Ranking 4 shapes of H₆⁵⁺

Shape I: Sites 1–6 are fixed in the xy plane at (0,0), (1,1), (3,1), (4,2), (5,1) and (7,1), with x in units of 0.7 and y in units of 0.7√3.
Shape II: Sites 1–6 are fixed in the xy plane at (0,2), (1,1), (3,1), (4,0), (4,2) and (6,2), with x in units of 0.7 and y in units of 0.7√3.
Shape III: Sites 1–6 are fixed in the xy plane at (0,2), (1,1), (2,0), (4,0), (5,1) and (7,1), with x in units of 0.7 and y in units of 0.7√3.
Shape IV: Sites 1–6 are fixed in the xy plane at (0,0), (2,0), (3,1), (5,1), (6,2) and (8,2), with x in units of 0.7 and y in units of 0.7√3.
Each site holds a proton. An electron in ℝ³ has H = −½Δ − Σ Zᵢ/rᵢ in atomic units, Zᵢ being the 6 charges and rᵢ its distances to them. How do I, II, III and IV rank by the ground energy E, and by E + U with the nuclear repulsion U?

Bounds are rounded outwards (lower ones down, upper ones up). Differences and the percentage come from the printed bounds.

First, each one's point group, its repulsion, and the upper bound from an atomic orbital exp(−Zᵢrᵢ) on the best site:
I (Cs): U = 6/1.4 + 3/√5.88 + 2/2.8 + 2/√13.72 + 1/4.2 + 1/√25.48 is in [7.2133, 7.2134]. Site 3 feels the potential 3/1.4 + 1/2.42 + 1/2.8 ≈ 2.91, and gives E ≤ −3.08.
II (Cs): U = 5/1.4 + 5/√5.88 + 2/2.8 + 2/√13.72 + 1/4.2 is in [7.1257, 7.1258]. Site 3 feels the potential 3/1.4 + 2/2.42 ≈ 2.97, and gives E ≤ −3.13.
III (Cs): U = 5/1.4 + 3/√5.88 + 2/2.8 + 3/√13.72 + 1/4.2 + 1/√25.48 is in [6.7690, 6.7691]. Site 4 feels the potential 2/1.4 + 2/2.42 + 1/3.70 ≈ 2.53, and gives E ≤ −2.79.
IV (C₂h): U = 5/1.4 + 4/√5.88 + 3/√13.72 + 2/√23.52 + 1/√37.24 is in [6.6071, 6.6072]. Site 3 feels the potential 2/1.4 + 2/2.42 + 1/3.70 ≈ 2.53, and gives E ≤ −2.79.

By Lieb's monotonicity theorem, E can't fall if none of the 15 distances shrinks.
E(I) ≤ E(III): going from one to the other stretches R₁₃ from 2.42 to 2.8, R₃₅ from 1.4 to 2.42 and R₃₆ from 2.8 to 3.70.
E(I) ≤ E(IV): going from one to the other stretches R₁₅ from 3.70 to 4.85, R₁₆ from 5.05 to 6.10, R₂₅ from 2.8 to 3.70, R₂₆ from 4.2 to 4.85, R₃₅ from 1.4 to 2.42 and R₃₆ from 2.8 to 3.70.

Write E = −k²/2. Relative to −½Δ + k²/2, each k/rᵢ has the eigenvalue 1/n on the nth shell of Sturmians (hydrogen orbitals with exponent k) about its site. Raising these to 1/(N+1) past shell N can only strengthen the attraction, and dropping them only weaken it, so finite matrices enclose E (Birman–Schwinger). The table has these enclosures, and how many of the 6 pairs they order.
N | I | II | III | IV | by E | by E+U | time
2 | [−4.17, −2.28] | [−4.09, −2.21] | [−4.04, −2.06] | [−4.03, −2.00] | 0 | 0 | 60 ms
4 | [−3.52, −3.11] | [−3.47, −3.17] | [−3.29, −2.86] | [−3.25, −2.75] | 0 | 0 | 80 ms
6 | [−3.452, −3.373] | [−3.418, −3.371] | [−3.209, −3.122] | [−3.15, −3.02] | 4 | 5 | 0.2 s
8 | [−3.441, −3.416] | [−3.410, −3.392] | [−3.196, −3.168] | [−3.128, −3.092] | 6 | 6 | 0.7 s
10 | [−3.437, −3.425] | [−3.4068, −3.3978] | [−3.192, −3.178] | [−3.123, −3.107] | 6 | 6 | 2.7 s

With the best bounds above, the differences in E are II − I in [0.018, 0.040], III − II in [0.205, 0.229] and IV − III in [0.055, 0.085]. So I < II < III < IV. The widest enclosure is 5.3% of the least difference between I and IV, 0.302. The single orbitals wrongly put II below I. The differences in E + U are III − IV in [0.076, 0.107], II − III in [0.127, 0.151] and I − II in [0.048, 0.070]. So IV < III < II < I.